N-representability conditions along a potential curve: starting from 6 electrons in 6 orbitals of the benzenium ion with its C4–H10 bond stretched to 1.45 Å

We compare three geometries.
A. The benzenium ion (C₆H₇⁺, SMILES C1=C[CH+]C=CC1, with its heavy atoms numbered from the left), with its C4–H10 bond stretched from 1.08 to 1.45 Å. Bond lengths in Å: C1–C2, C4–C5 1.37; C2–C3, C3–C4 1.40.
B. The benzenium ion, with its C4–H10 bond stretched from 1.08 to 1.70 Å. Bond lengths in Å: C1–C2, C4–C5 1.37; C2–C3, C3–C4 1.40.
C. The benzenium ion, with its C4–H10 bond stretched from 1.08 to 2.00 Å. Bond lengths in Å: C1–C2, C4–C5 1.37; C2–C3, C3–C4 1.40.

We keep 6 electrons in 6 localized RHF/6-31G* orbitals, and freeze the other 36. Filled in the mean field: 1 = σ(C4–H10), 2 = π(C1–C2–C3), 3 = π(C3–C4–C5). Empty: 4 = π*(C1–C2), 5 = π*(C4–C5), 6 = σ*(C4–H10).

H = Σ h_pq E_pq + ½ Σ (pq|rs)(E_pq E_rs − δ_qr E_ps), where E_pq = a_p†a_q + b_p†b_q, and a and b annihilate up and down electrons. Our bounds are for this finite model, defined by these rounded integrals, with h_pq = h_qp, (pq|rs) = (qp|rs) = (rs|pq) and all others zero. Repulsion integrals under 12 were replaced by their mean field. All energies are in millihartree. H leaves out the nuclear repulsion and the frozen electrons' energy, which change with the geometry, so only the gaps can be compared between geometries. Each integral is given at A/B/C.
h11 = −2349/−2189/−2046, h22 = −1810/−1803/−1796, h33 = −2146/−2118/−2090, h44 = −1410/−1404/−1398, h55 = −1729/−1704/−1680, h66 = −1833/−1825/−1791, h16 = −239/−271/−295, h23 = −53/−54/−54, h24 = 52/29/30, h25 = −20/−19/5, h34 = −68/−64/−60, h35 = −174/−161/−151, h45 = −53/−50/−48
(11|11) = 589/534/487, (11|22) = 172/168/164, (11|33) = 348/332/318, (11|44) = 156/153/149, (11|55) = 323/309/296, (11|66) = 570/526/486, (22|22) = 413/413/414, (22|33) = 230/230/231, (22|44) = 409/409/409, (22|55) = 211/211/211, (22|66) = 172/167/163, (33|33) = 414/415/415, (33|44) = 211/212/212, (33|55) = 410/410/411, (33|66) = 345/330/314, (44|44) = 495/495/495, (44|55) = 209/209/209, (44|66) = 156/153/149, (55|55) = 495/495/494, (55|66) = 321/308/294, (66|66) = 599/563/526
(13|13) = 16/14/13, (15|15) = 14/13/12, (16|16) = 163/165/169, (23|23) = 14/14/14, (24|24) = 105/105/105, (35|35) = 106/106/106
(11|16) = 18/21/25, (11|24) = −12/0/0, (11|25) = 12/12/0, (11|34) = 32/29/28, (11|35) = 79/72/67, (11|45) = 18/16/15, (22|16) = 28/31/34, (22|24) = −29/−29/−30, (22|25) = −30/−30/−30, (22|34) = −22/−22/−22, (33|16) = 88/94/101, (33|25) = 22/22/22, (33|34) = 30/31/31, (33|35) = 29/30/30, (44|16) = 25/28/30, (44|23) = −16/−16/−16, (44|24) = 49/49/49, (44|25) = −31/−31/−31, (44|34) = −38/−38/−38, (55|16) = 81/86/92, (55|23) = −16/−16/−16, (55|25) = 37/37/37, (55|34) = 32/32/32, (55|35) = −48/−48/−47, (66|25) = 12/0/0, (66|34) = 31/29/27, (66|35) = 79/73/67, (66|45) = 18/17/15
(13|15) = 14/13/12, (13|36) = 12/0/0, (13|56) = 12/0/0, (15|56) = 12/0/0, (16|34) = 0/12/12, (16|35) = 34/36/37, (23|24) = −18/−18/−18, (23|35) = 18/18/18, (24|34) = −14/−14/−14, (24|45) = −19/−19/−19, (25|35) = −14/−14/−14, (35|45) = 20/20/20

We want one set of conditions that bounds the energy E of the lowest singlet well at all three geometries. Which are needed where? The variational 2-RDM (two-electron reduced density matrix) lower bound, or bootstrap, is a semidefinite program. Its unknowns are the one- and two-body moments (expectation values), and it minimizes ⟨H⟩ under conditions that the true state meets. The moments that it finds, the minimizer, need not be those of any state. They can be taken real, and averaged over spin rotations and the changes of orbitals' signs that leave H unchanged. We start with the sum rules ⟨N⟩ = 6, ⟨E_pq N⟩ = 6⟨E_pq⟩ and ⟨S²⟩ = 0, and with ⟨O†O⟩ ≥ 0 for every O that removes two electrons (the P condition), adds two (Q) or moves one (G). At each step we try further conditions, going on to larger ones, up to a limit, if none gains much. We shortlist them by their results, and from that list keep the cheapest that lowers the largest gap at least two thirds as much as the best.

For orbital 1, say, α1 = a1†a1, β1 = b1†b1, α1′ = 1 − α1, n1 = E11, m1 = 2 − n1, S1 is its spin, and z1, s1 and d1 project on zero, single and double occupation. Numbers are computed in floating point unless they are called proved. Proved bounds are rounded outwards. Unproved energies and gains can be off by 1 in their last digit, as we round them so that they add up. Working uses the printed numbers, an expectation value given without working uses the unrounded moments, and a 0 may be a small number rounded.

The upper bounds come from trial states. Their main configurations are given as the number of electrons in each orbital, with their weights rounded down.
At A, the lowest singlet eigenvector is at −8312.752, with 222000 93.3%, 022002 2.0%, 202200 1.9%, 220020 1.8%, 121011 0.21%, 211200 0.11%.
At B, the lowest singlet eigenvector is at −8062.267, with 222000 91.7%, 022002 3.6%, 202200 1.8%, 220020 1.7%, 121011 0.22%, 211200 0.11%.
At C, the lowest singlet eigenvector is at −7832.173, with 222000 88.6%, 022002 6.6%, 202200 1.8%, 220020 1.7%, 121011 0.22%, 020022 0.15%.

Step 1. P, Q and G leave gaps of 1.375, 2.154 and 1.753.

We look at A. We show a few of the moments, rounded, in units of 10⁻⁴. We mostly pick ones that differ a lot from the trial state's, or that a test below depends on.
moment | meaning | trial state | minimizer
m1n4 | holes in σ(C4–H10) times electrons in π*(C1–C2) | 19 | 486
m2n6 | holes in π(C1–C2–C3) times electrons in σ*(C4–H10) | 19 | 474
m3n6 | holes in π(C3–C4–C5) times electrons in σ*(C4–H10) | 43 | 177
n4n6 | electrons in π*(C1–C2) times electrons in σ*(C4–H10) | 19 | 491
E61² | a pair from σ(C4–H10) to σ*(C4–H10) | −2887 | −2933
E31E65 | electrons from σ(C4–H10) to π(C3–C4–C5) and from π*(C4–C5) to σ*(C4–H10) | −173 | −365
E51E63 | electrons from σ(C4–H10) to π*(C4–C5) and from π(C3–C4–C5) to σ*(C4–H10) | 294 | −206
Against the trial state, the minimizer changes the terms of H that move no electrons by +2.95. Among the others, it saves most on moving two electrons from σ(C4–H10) and π(C3–C4–C5) to π*(C4–C5) and σ*(C4–H10) (−0.98), then a pair from σ(C4–H10) to σ*(C4–H10) (−0.74), then a pair from σ(C4–H10) to π*(C4–C5) (−0.53).
With K = n4 + n5 + n6 electrons excited, ⟨K(K − 1)⟩/⟨K⟩ would be 1 for double excitations alone. It is 1.07 in the trial state and 1.95 in the minimizer, whose excitations come in larger bunches.

To find the numbered tests, we scan thousands of simple inequalities at the minimizer, and pick a few that it breaks, favouring short ones with a large estimated gain. For contrast, we sometimes add one that it meets.

Erdahl's T1 condition is ⟨O†O + OO†⟩ ≥ 0 for any sum O of products of three annihilators. The three-body terms cancel.
(1) This tests the amplitude for moving two electrons from σ(C4–H10) and π*(C4–C5) to π(C3–C4–C5) and σ*(C4–H10) with the T1 operators u = b1a3a6, v = a1b3a6 and w = a1b1a5, writing (u,v) for ⟨u†v + vu†⟩.
(u,u) = ⟨β1α3α6 + β1′α3′α6′⟩ = ⟨½ n6 + ¼ m1m3 − ¼ m1n6 − ¼ m3n6 − ⅓ S1·S3 − ⅓ S1·S6 + ⅓ S3·S6⟩ = ½(473) + ¼(185) − ¼(928) − ¼(177) − ⅓(1) − ⅓(−14) + ⅓(−1) = 10.5
(v,v) = ⟨α1β3α6 + α1′β3′α6′⟩ = ⟨½ n6 + ¼ m1m3 − ¼ m1n6 − ¼ m3n6 − ⅓ S1·S3 + ⅓ S1·S6 − ⅓ S3·S6⟩ = ½(473) + ¼(185) − ¼(928) − ¼(177) − ⅓(1) + ⅓(−14) − ⅓(−1) ≈ 1.8
(w,w) = ⟨α1β1α5 + α1′β1′α5′⟩ = ⟨½ n5 + z1 − ½ m1n5⟩ = ½(475) + 229 − ½(171) = 381
(u,v) = ⟨−a1†b3†b1a3⟩ = ⟨⅔ S1·S3⟩ = ⅔(1) ≈ 0.7
(u,w) = ⟨−a3†a6†a5a1⟩ = ⟨−⅙ E31E65 + ⅙ E61E35⟩ = −⅙(−365) + ⅙(299) ≈ 111
(v,w) = ⟨a6†b3†b1a5⟩ = ⟨⅓ E31E65 + ⅙ E61E35⟩ = ⅓(−365) + ⅙(299) ≈ −72
For O = 5u − 4v − 2w, (O,O) = 25(10.5) + 16(1.8) + 4(381) − 40(0.7) − 20(111) + 16(−72) ≈ −1585, which is impossible. The trial state gives 420.

(2) An orbital that is empty or doubly occupied acts as a spin ½ (Anderson's pseudospin), which adding a pair flips. W = ¼[(n4 − 1)(n6 − 1) + (E46² + E64²)] is a product of the pseudospins of π*(C1–C2) and σ*(C4–H10). It is ¼ or −¾ if neither is singly occupied, and otherwise 0. So W ≤ ¼(1 − s6).
⟨¼(1 − s6) − W⟩ = ⟨¼ n4 + ½ d6 − ¼ n4n6 − ½ E64²⟩ = ¼(453) + ½(226) − ¼(491) − ½(11) = 98, so it holds. The trial state gives 212.

We look at B.
moment | meaning | trial state | minimizer
m1n4 | holes in σ(C4–H10) times electrons in π*(C1–C2) | 38 | 317
m3n6 | holes in π(C3–C4–C5) times electrons in σ*(C4–H10) | 65 | 335
n4n5 | electrons in π*(C1–C2) times electrons in π*(C4–C5) | 17 | 289
E52n6 | an electron from π(C1–C2–C3) to π*(C4–C5), times electrons in σ*(C4–H10) | 15 | 471
E61E53 | electrons from σ(C4–H10) to σ*(C4–H10) and from π(C3–C4–C5) to π*(C4–C5) | −946 | −1171
Against the trial state, the minimizer changes the terms of H that move no electrons by +4.14. Among the others, it saves most on moving two electrons from σ(C4–H10) and π(C3–C4–C5) to π*(C4–C5) and σ*(C4–H10) (−1.62), then an electron from π(C1–C2–C3) to π*(C4–C5) (−1.48), then a pair from σ(C4–H10) to σ*(C4–H10) (−1.19).
⟨K(K − 1)⟩/⟨K⟩ is 1.89, against 1.09 in the trial state.

(3) This tests the amplitude for moving an electron from π(C1–C2–C3) to π*(C4–C5) with the T1 operators u = a3a5a6 and v = a2a3a6.
(u,u) = ⟨α3α5α6 + α3′α5′α6′⟩ = ⟨½ m3 − ¼ m3n5 − ¼ m3n6 + ¼ n5n6 + ⅓ S3·S5 + ⅓ S3·S6 + ⅓ S5·S6⟩ = ½(473) − ¼(881) − ¼(335) + ¼(242) + ⅓(−28) + ⅓(−12) + ⅓(10) = −17, which is already impossible
(v,v) = ⟨α2α3α6 + α2′α3′α6′⟩ = ⟨½ n6 + ¼ m2m3 − ¼ m2n6 − ¼ m3n6 + ⅓ S2·S3 + ⅓ S2·S6 + ⅓ S3·S6⟩ = ½(849) + ¼(299) − ¼(205) − ¼(335) + ⅓(−11) + ⅓(−5) + ⅓(−12) ≈ 355
(u,v) = ⟨a5†a2α3′ − a5†a2α6⟩ = ⟨⅙ E52m3 − ⅙ E52n6 + ⅙ E53E32 + ⅙ E62E56⟩ = ⅙(17) − ⅙(471) + ⅙(−2) + ⅙(−253) ≈ −118
For O = 4u + v, (O,O) = 16(−17) + 355 + 8(−118) = −861, which is impossible. The trial state gives 470.

(4) An odd number of electrons in σ(C4–H10), π(C1–C2–C3) and π*(C1–C2) leaves a net spin. With Y = m1 + m2 − n4 − 1 and T = S1 − S2 − S4, Y + 2Tz is odd, so its square is at least 1, and averaging over rotations gives 3Y² + 4T² ≥ 3.
⟨Y²⟩ = ⟨1 − m1 − m2 + 3 n4 + 2 z1 + 2 z2 + 2 d4 + 2 m1m2 − 2 m1n4 − 2 m2n4⟩ = 10000 − 850 − 449 + 3(448) + 2(409) + 2(205) + 2(217) + 2(218) − 2(317) − 2(855) = 9799
⟨T²⟩ = ⟨¾ s1 + ¾ s2 + ¾ s4 − 2 S1·S2 − 2 S1·S4 + 2 S2·S4⟩ = ¾(32) + ¾(40) + ¾(15) − 2(3) − 2(−2) + 2(−8) ≈ 47
⟨3Y² + 4T² − 3⟩ = 3(9799) + 4(47) − 30000 = −415, which is impossible. The trial state gives 188. Mixing in 415/603 ≈ 69% of the trial state would repair it, so alone it can close at most that much of the gap.

We look at C.
moment | meaning | trial state | minimizer
m1m3 | holes in σ(C4–H10) times holes in π(C3–C4–C5) | 98 | 232
m1n6 | holes in σ(C4–H10) times electrons in σ*(C4–H10) | 2828 | 2900
n4n6 | electrons in π*(C1–C2) times electrons in σ*(C4–H10) | 66 | 185
E51E13 | electrons from σ(C4–H10) to π*(C4–C5) and from π(C3–C4–C5) to σ(C4–H10) | −31 | −114
E61E53 | electrons from σ(C4–H10) to σ*(C4–H10) and from π(C3–C4–C5) to π*(C4–C5) | −944 | −1258
Against the trial state, the minimizer changes the terms of H that move no electrons by +2.85. Among the others, it saves most on moving two electrons from σ(C4–H10) and π(C3–C4–C5) to π*(C4–C5) and σ*(C4–H10) (−2.32), then two electrons from σ(C4–H10) and π(C3–C4–C5) to π*(C1–C2) and σ*(C4–H10) (−1.10).
⟨K(K − 1)⟩/⟨K⟩ is 1.31, against 1.12 in the trial state.

(5) This tests the amplitude for moving an electron from π(C3–C4–C5) to π*(C4–C5) with the T1 operators u = a1b5a6 and v = b1a3a6.
(u,u) = ⟨α1β5α6 + α1′β5′α6′⟩ = ⟨½ m1 − ¼ m1n5 − ¼ m1n6 + ¼ n5n6 − ⅓ S1·S5 + ⅓ S1·S6 − ⅓ S5·S6⟩ = ½(1470) − ¼(165) − ¼(2900) + ¼(151) − ⅓(−9) + ⅓(−28) − ⅓(11) = −3.5, which is already impossible
(v,v) = ⟨β1α3α6 + β1′α3′α6′⟩ = ⟨½ n6 + ¼ m1m3 − ¼ m1n6 − ¼ m3n6 − ⅓ S1·S3 − ⅓ S1·S6 + ⅓ S3·S6⟩ = ½(1470) + ¼(232) − ¼(2900) − ¼(220) − ⅓(10) − ⅓(−28) + ⅓(−13) ≈ 14.7
(u,v) = ⟨−a1†b5†b1a3⟩ = ⟨⅙ E53m1 − ⅓ E51E13⟩ = ⅙(−139) − ⅓(−114) ≈ 14.8
For O = 3u − 2v, (O,O) = 9(−3.5) + 4(14.7) − 12(14.8) ≈ −150, which is impossible. The trial state gives 56. So alone it can close at most 150/206 ≈ 73% of the gap.

T2 is like T1, but for products of a creator followed by two annihilators. T2′ extends T2 by letting each of its two squares add its own single annihilators, on any of the same orbitals, to O. Braces limit O to some orbitals. Three sets in braces give the orbitals for each of O's three factors. Doublet or quartet limits O to that spin. We can ask that a few orbitals have a positive reduced density matrix, with only the electron numbers and spins that the other orbitals can complete. Its higher moments are new unknowns, shared with any other condition on those orbitals.
A condition's cost is its number of Lagrange multipliers: one for an equation or inequality, and r(r + 1)/2 for each spin block with r rows, which makes 2034 for P, Q and G. Its gain is the rise in the bound when we add it and solve again.
To search for good orbitals for a type of condition, we estimate the gains of many choices at one geometry, solve with up to three of the most promising, and list the best at that geometry. Other candidates may just take the orbitals of a numbered test. In all we solve with 25 conditions, and list 14.
condition | cost | gain at A | gain at B | gain at C | largest gap
(4) alone | 1 | 0.000 | 0.053 | 0.006 | 2.101
(5) alone | 1 | 0.003 | 0.040 | 0.056 | 2.114
(3) with any coefficients | 3 | 0.000 | 0.266 | 0.009 | 1.888
T1 on {3}{6}{2,5} | 13 | 0.000 | 0.267 | 0.014 | 1.887
T1 on {1}{6}{3,5} | 13 | 0.024 | 0.079 | 0.098 | 2.075
density matrix of {4,6} | 15 | 0.000 | 0.000 | 0.000 | 2.154
T1 on {1}{1,3}{5,6} | 24 | 0.176 | 0.009 | 0.009 | 2.145
T2 on {1,6} | 39 | 0.016 | 0.018 | 0.005 | 2.136
quartet T2 on {1,6}†{2,4,5}{3,4,5} | 78 | 0.003 | 0.397 | 0.031 | 1.757
T2′ on {1,6} | 81 | 0.016 | 0.018 | 0.005 | 2.136
density matrix of {1,2,4} | 105 | 0.061 | 0.115 | 0.008 | 2.039
T1 on {1,3,5,6} | 220 | 0.663 | 0.418 | 0.413 | 1.736
T1 on {2,3,4,5} | 220 | 0.219 | 0.658 | 0.530 | 1.496
T2 on {1,2,5}†{1,3}{1,5} | 276 | 0.041 | 0.245 | 0.130 | 1.909
We keep T1 on {2,3,4,5}, and the gaps become 1.156, 1.496 and 1.223.

Step 2. The largest gap is at B.
moment | meaning | trial state | minimizer
z1 | σ(C4–H10) empty | 385 | 405
m1m3 | holes in σ(C4–H10) times holes in π(C3–C4–C5) | 65 | 227
m3n6 | holes in π(C3–C4–C5) times electrons in σ*(C4–H10) | 65 | 225
S1·S6 | spin correlation of σ(C4–H10) and σ*(C4–H10) | −20 | −22
E61E53 | electrons from σ(C4–H10) to σ*(C4–H10) and from π(C3–C4–C5) to π*(C4–C5) | −946 | −1126
⟨K(K − 1)⟩/⟨K⟩ is 1.49, against 1.09 in the trial state.

(6) The spin of σ*(C4–H10) can couple to σ(C4–H10) only while that holds one electron, and S1·S6 is −¾ in a singlet and ¼ in a triplet. So S1·S6 ≥ −¾ s1.
⟨¾ s1 + S1·S6⟩ = ¾(26) + (−22) = −2.5, which is impossible. The trial state gives 0.

(7) W = 3 S1·S6 − S1·S3 vanishes unless σ(C4–H10) has an unpaired electron. If only orbital 6 has one too, W ≥ −9/4, and if only 3 has, W ≥ −¼. If both have, W is ½ in the quartet and −½ ± ½√13 in the doublets. So, rounding down, W ≥ −(19/8) s1.
⟨(19/8) s1 + 3 S1·S6 − S1·S3⟩ = (19/8)(26) + 3(−22) − 10 = −14.25, which is impossible. The trial state gives 3.3.

We solve with 13 conditions, and list 7.
condition | cost | gain at A | gain at B | gain at C | largest gap
(6) alone | 1 | 0.011 | 0.022 | 0.002 | 1.474
T2 on {1,6} | 39 | 0.011 | 0.023 | 0.002 | 1.473
T2′ on {1,6} | 81 | 0.011 | 0.023 | 0.002 | 1.473
density matrix of {1,3,6} | 105 | 0.458 | 0.320 | 0.254 | 1.176
quartet T2 on {1,2,5}†{1,5,6}{3,5,6} | 171 | 0.561 | 0.396 | 0.195 | 1.100
T1 on {1,3,5,6} | 220 | 0.676 | 0.330 | 0.337 | 1.166
density matrices of {1,3,5}, {1,3,6} and {1,5,6} | 315 | 0.573 | 0.377 | 0.319 | 1.119
We keep the density matrix of {1,3,6}, and the gaps become 0.698, 1.176 and 0.969.

Step 3. The largest gap is at B.
moment | meaning | trial state | minimizer
m2n5 | holes in π(C1–C2–C3) times electrons in π*(C4–C5) | 42 | 138
m3n6 | holes in π(C3–C4–C5) times electrons in σ*(C4–H10) | 65 | 123
n4n5 | electrons in π*(C1–C2) times electrons in π*(C4–C5) | 17 | 112
E52n6 | an electron from π(C1–C2–C3) to π*(C4–C5), times electrons in σ*(C4–H10) | 15 | 298
E61E53 | electrons from σ(C4–H10) to σ*(C4–H10) and from π(C3–C4–C5) to π*(C4–C5) | −946 | −1104
⟨K(K − 1)⟩/⟨K⟩ is 1.31, against 1.09 in the trial state.

(8) This tests the amplitude for moving an electron from π(C1–C2–C3) to π*(C4–C5) with the T1 operators u = a3a5a6, v = a2a3a6 and w = a1a4a5.
(u,u) = ⟨α3α5α6 + α3′α5′α6′⟩ = ⟨½ m3 − ¼ m3n5 − ¼ m3n6 + ¼ n5n6 + ⅓ S3·S5 + ⅓ S3·S6 + ⅓ S5·S6⟩ = 3
(v,v) = ⟨α2α3α6 + α2′α3′α6′⟩ = ⟨½ n6 + ¼ m2m3 − ¼ m2n6 − ¼ m3n6 + ⅓ S2·S3 + ⅓ S2·S6 + ⅓ S3·S6⟩ = 392
(w,w) = ⟨α1α4α5 + α1′α4′α5′⟩ = ⟨½ m1 − ¼ m1n4 − ¼ m1n5 + ¼ n4n5 + ⅓ S1·S4 + ⅓ S1·S5 + ⅓ S4·S5⟩ = 392
(u,v) = ⟨a5†a2α3′ − a5†a2α6⟩ = ⟨⅙ E52m3 − ⅙ E52n6 + ⅙ E53E32 + ⅙ E62E56⟩ = −78
(u,w) = ⟨−a3†a6†a4a1⟩ = ⟨−⅙ E31E64 + ⅙ E61E34⟩ = 33
(v,w) = 0
For O = 16u + 3v − w, (O,O) = 256(3) + 9(392) + 392 + 96(−78) − 32(33) − 6(0) = −3856, which is impossible. The trial state gives 4822. So alone it can close at most 3856/8678 ≈ 44% of the gap.

We solve with 24 conditions, and list 10.
condition | cost | gain at A | gain at B | gain at C | largest gap
(8) alone | 1 | 0.000 | 0.061 | 0.000 | 1.115
(8) with any coefficients | 6 | 0.000 | 0.062 | 0.001 | 1.114
T2 on {1,2} | 39 | 0.000 | 0.000 | 0.000 | 1.176
T2′ on {1,2} | 81 | 0.000 | 0.000 | 0.000 | 1.176
density matrix of {2,3,4} | 105 | 0.026 | 0.164 | 0.042 | 1.012
T2 on {3,5}†{1,6}{2,5} | 172 | 0.110 | 0.162 | 0.000 | 1.014
T1 on {2,3,5,6} | 220 | 0.001 | 0.084 | 0.003 | 1.092
density matrices of {1,2,5}, {2,3,4} and {2,5,6} | 315 | 0.027 | 0.197 | 0.043 | 0.979
T2′ on {1,2,5} | 606 | 0.000 | 0.035 | 0.003 | 1.141
T2′ on {5,6}†{1,2,3}{1,3,6} | 819 | 0.185 | 0.422 | 0.129 | 0.840
We keep T2′ on {5,6}†{1,2,3}{1,3,6}, and the gaps become 0.513, 0.754 and 0.840.

Step 4. The largest gap is at C.
moment | meaning | trial state | minimizer
m1m2 | holes in σ(C4–H10) times holes in π(C1–C2–C3) | 63 | 7
m2n6 | holes in π(C1–C2–C3) times electrons in σ*(C4–H10) | 63 | 11
m3n5 | holes in π(C3–C4–C5) times electrons in π*(C4–C5) | 849 | 872
n5n6 | electrons in π*(C4–C5) times electrons in σ*(C4–H10) | 94 | 46
E61E53 | electrons from σ(C4–H10) to σ*(C4–H10) and from π(C3–C4–C5) to π*(C4–C5) | −944 | −1115

(9) This tests the amplitude for moving an electron from π(C1–C2–C3) to π(C3–C4–C5) with the T1 operators u = a3a5a6 and v = a2a5a6.
(u,u) = ⟨α3α5α6 + α3′α5′α6′⟩ = ⟨½ m3 − ¼ m3n5 − ¼ m3n6 + ¼ n5n6 + ⅓ S3·S5 + ⅓ S3·S6 + ⅓ S5·S6⟩ = ½(475) − ¼(872) − ¼(105) + ¼(46) + ⅓(−29) + ⅓(−2) + ⅓(−2) = −6.25, which is already impossible
(v,v) = ⟨α2α5α6 + α2′α5′α6′⟩ = ⟨½ m2 − ¼ m2n5 − ¼ m2n6 + ¼ n5n6 + ⅓ S2·S5 + ⅓ S2·S6 + ⅓ S5·S6⟩ = ½(449) − ¼(74) − ¼(11) + ¼(46) + ⅓(−2) + ⅓(0) + ⅓(−2) ≈ 213
(u,v) = ⟨−a3†a2 + a3†a2α5 + a3†a2α6⟩ = ⟨−½ E32 + ⅙ E32n5 + ⅙ E32n6 − ⅙ E52E35 − ⅙ E62E36⟩ = −½(141) + ⅙(139) + ⅙(6) − ⅙(−62) − ⅙(−9) = −34.5
For O = 7u + v, (O,O) = 49(−6.25) + 213 + 14(−34.5) ≈ −576, which is impossible. The trial state gives 177.

We solve with 24 conditions, and list 12.
condition | cost | gain at A | gain at B | gain at C | largest gap
(9) with any coefficients | 3 | 0.009 | 0.014 | 0.015 | 0.825
quartet T2 on {1,3,5}†{1,5,6}{3,5,6} | 171 | 0.080 | 0.023 | 0.050 | 0.790
density matrices of {1,3,5} and {2,4,6} | 210 | 0.052 | 0.024 | 0.041 | 0.799
T1 on {2,3,5,6} | 220 | 0.010 | 0.017 | 0.015 | 0.825
T1 on {1,3,5,6} | 220 | 0.080 | 0.042 | 0.067 | 0.773
T2 on {1,2,4} | 423 | 0.027 | 0.000 | 0.000 | 0.840
T2′ on {1,3,5} | 606 | 0.001 | 0.008 | 0.009 | 0.831
quartet T2 on {1,3,5,6}†{1,4,5,6}{3,4,5,6} | 820 | 0.100 | 0.039 | 0.074 | 0.766
T1 on {1,2,3,5,6} | 875 | 0.149 | 0.077 | 0.112 | 0.728
density matrices of {1,3,5,6} and {2,3,4,5} | 1720 | 0.383 | 0.269 | 0.364 | 0.485
T1 on {3,5,6}{1,2,3,4}{1,3,4,5,6} | 1843 | 0.145 | 0.133 | 0.165 | 0.675
T2 on {1,3,5,6}†{1,4,6}{1,5,6} | 1896 | 0.107 | 0.037 | 0.219 | 0.717
We keep the density matrices of {1,3,5,6} and {2,3,4,5}, and the gaps become 0.130, 0.485 and 0.476.

Step 5. The largest gap is at B.
moment | meaning | trial state | minimizer
m1m2 | holes in σ(C4–H10) times holes in π(C1–C2–C3) | 34 | 22
m2n6 | holes in π(C1–C2–C3) times electrons in σ*(C4–H10) | 34 | 22
n4n6 | electrons in π*(C1–C2) times electrons in σ*(C4–H10) | 38 | 27
E61E43 | electrons from σ(C4–H10) to σ*(C4–H10) and from π(C3–C4–C5) to π*(C1–C2) | −355 | −549
E61E53 | electrons from σ(C4–H10) to σ*(C4–H10) and from π(C3–C4–C5) to π*(C4–C5) | −946 | −1002

We solve with 13 conditions, and list 8.
condition | cost | gain at A | gain at B | gain at C | largest gap
density matrices of {1,2,3}, {1,2,4}, {1,2,5} and {1,2,6} | 420 | 0.028 | 0.013 | 0.005 | 0.472
quartet T2 on {2,3,4}†{1,3,4,6}{2,3,4,6} | 465 | 0.012 | 0.022 | 0.030 | 0.463
T2′ on {1,2,3} | 606 | 0.001 | 0.000 | 0.000 | 0.485
density matrix of {1,2,3,4} | 860 | 0.040 | 0.002 | 0.005 | 0.483
T1 on {1,2,3,5,6} | 875 | 0.004 | 0.001 | 0.000 | 0.484
quartet T2 on {2,3,4,5}†{1,3,4,5,6}{2,3,4,5,6} | 1830 | 0.022 | 0.061 | 0.056 | 0.424
all of T1 | 2695 | 0.009 | 0.008 | 0.076 | 0.477
T2 on {1,3,4,5,6}†{1,3,6}{1,3,4,5,6} | 6600 | 0.052 | 0.153 | 0.308 | 0.332
We keep T2 on {1,3,4,5,6}†{1,3,6}{1,3,4,5,6}, and the gaps become 0.078, 0.332 and 0.168.

Step 6. The largest gap is at B.
moment | meaning | trial state | minimizer
m3 | holes in π(C3–C4–C5) | 447 | 454
n5 | electrons in π*(C4–C5) | 445 | 451
n6 | electrons in σ*(C4–H10) | 795 | 802
S1·S6 | spin correlation of σ(C4–H10) and σ*(C4–H10) | −20 | −22
E61E43 | electrons from σ(C4–H10) to σ*(C4–H10) and from π(C3–C4–C5) to π*(C1–C2) | −355 | −466

We solve with 6 conditions, and list 5.
condition | cost | gain at A | gain at B | gain at C | largest gap
density matrices of {1,2,3}, {1,2,4}, {1,2,5} and {1,2,6} | 420 | 0.003 | 0.046 | 0.000 | 0.286
all of T1 | 2695 | 0.002 | 0.003 | 0.000 | 0.329
T2 on {1,2,3,4,6}†{1,4,6}{1,2,4,6} | 3315 | 0.000 | 0.002 | 0.000 | 0.330
quartet T2 | 4095 | 0.002 | 0.061 | 0.013 | 0.271
T2′ on {2,3,4,5,6} | 10455 | 0.004 | 0.113 | 0.007 | 0.219
We keep T2′ on {2,3,4,5,6}, and the gaps become 0.074, 0.219 and 0.161.

The non-parallelity error, the largest gap less the smallest, has gone from 0.779 to 0.145. For comparison, P, Q and G would leave 0.335, 0.782 and 0.632 with all of T1 at a cost of 2695, or 0.041, 0.080 and 0.095 with all of T2′ at a cost of 30201.

For the conditions that we kept, the Lagrange multipliers write H as a constant plus terms with nonnegative expectation values (a sum-of-squares certificate, too long to print). Rounding them and the trial states, checking in exact arithmetic and rounding the result outwards proves −8312.827 ≤ E(A) ≤ −8312.752, −8062.487 ≤ E(B) ≤ −8062.267 and −7832.334 ≤ E(C) ≤ −7832.172.
Evaluating the certificate in the trial state shows where the remaining gap at B is, rounded so as to add up: 0.093 in G, 0.025 in the density matrices of {1,3,5,6} and {2,3,4,5}, 0.042 in T2 on {1,3,4,5,6}†{1,3,6}{1,3,4,5,6} and 0.059 in T2′ on {2,3,4,5,6}. The other conditions have under 0.001 each.